Onsager's bound for 30 ions in an anisotropic harmonic trap

30 classical point ions move in three dimensions, each of charge q = 1. A pair at distance r has the energy qq′/r, and the trap gives each particle (2x² + 3y² + 3z²)/2. Enclose the lowest energy E₀.

Bounds are rounded outwards (lower ones down, upper ones up), and the balanced spring constants down. Gaps come from the printed bounds.

Onsager's idea is to smear each charge over a ball of radius a. By Newton's theorem that can only lower the repulsions, and it adds the self-energy 3q²/(5a). The result is a charged fluid, whose energy is convex in its density, so it can't lie below the fluid's equilibrium.

The fluid. A uniform ellipsoid with charge Q = 30 cancels the trap if its semi-axes have the product 3Q/8 = 45/4 and its depolarizing factors are 1/4, 3/8 and 3/8. The semi-axes X, Y, Z = 2.79461, 2.0064, 2.0064 balance spring constants of 1.99998, 2.99997, 2.99997, just below the true ones, which keeps the bound valid. Its energy is 0.9Q² R_F(X², Y², Z²) = 810 × 0.4419243 ≈ 357.959, with Carlson's elliptic integral.

Smearing also raises a particle's trap energy by (4/5)qa². The two costs are least at a³ = (3/8)q, when the ball has the fluid's density, and then total 0.9q²/a. So a = 0.7211, and with the unrounded a each particle costs 1.24805. Subtracting 37.442 gives E₀ ≥ 320.517.

The best of 300 numerical descents gives 320.517 ≤ E₀ ≤ 321.298. Smearing adds 3.120 to each of its second moments Σqx², which the table compares with the fluid's.
axis | fluid's edge | farthest particle | fluid's moment | crystal's | smeared crystal's
x | 2.79 | 2.13 | 46.86 | 44.05 | 47.17
y | 2.01 | 1.38 | 24.15 | 20.89 | 24.01
z | 2.01 | 1.53 | 24.15 | 21.14 | 24.26

Overlapping balls account for 15.5% of the gap (uncertified, from unrounded values): 90 pairs within 1.44, the closest at 1.01. The rest is the smeared crystal's energy above the fluid's. Relative to the correlation energy, 36.66, by which the crystal undercuts the 357.959 of the fluid, the gap is 2.1%. Other shapes, each at its best size, do no better:
smearing | lower bound | gap
hollow spheres | 318.64 | 7.3%
Gaussian clouds | 319.24 | 5.6%

By the virial theorem the trap holds a third of E₀, so in any ground state its energy is between 106.839 and 107.100.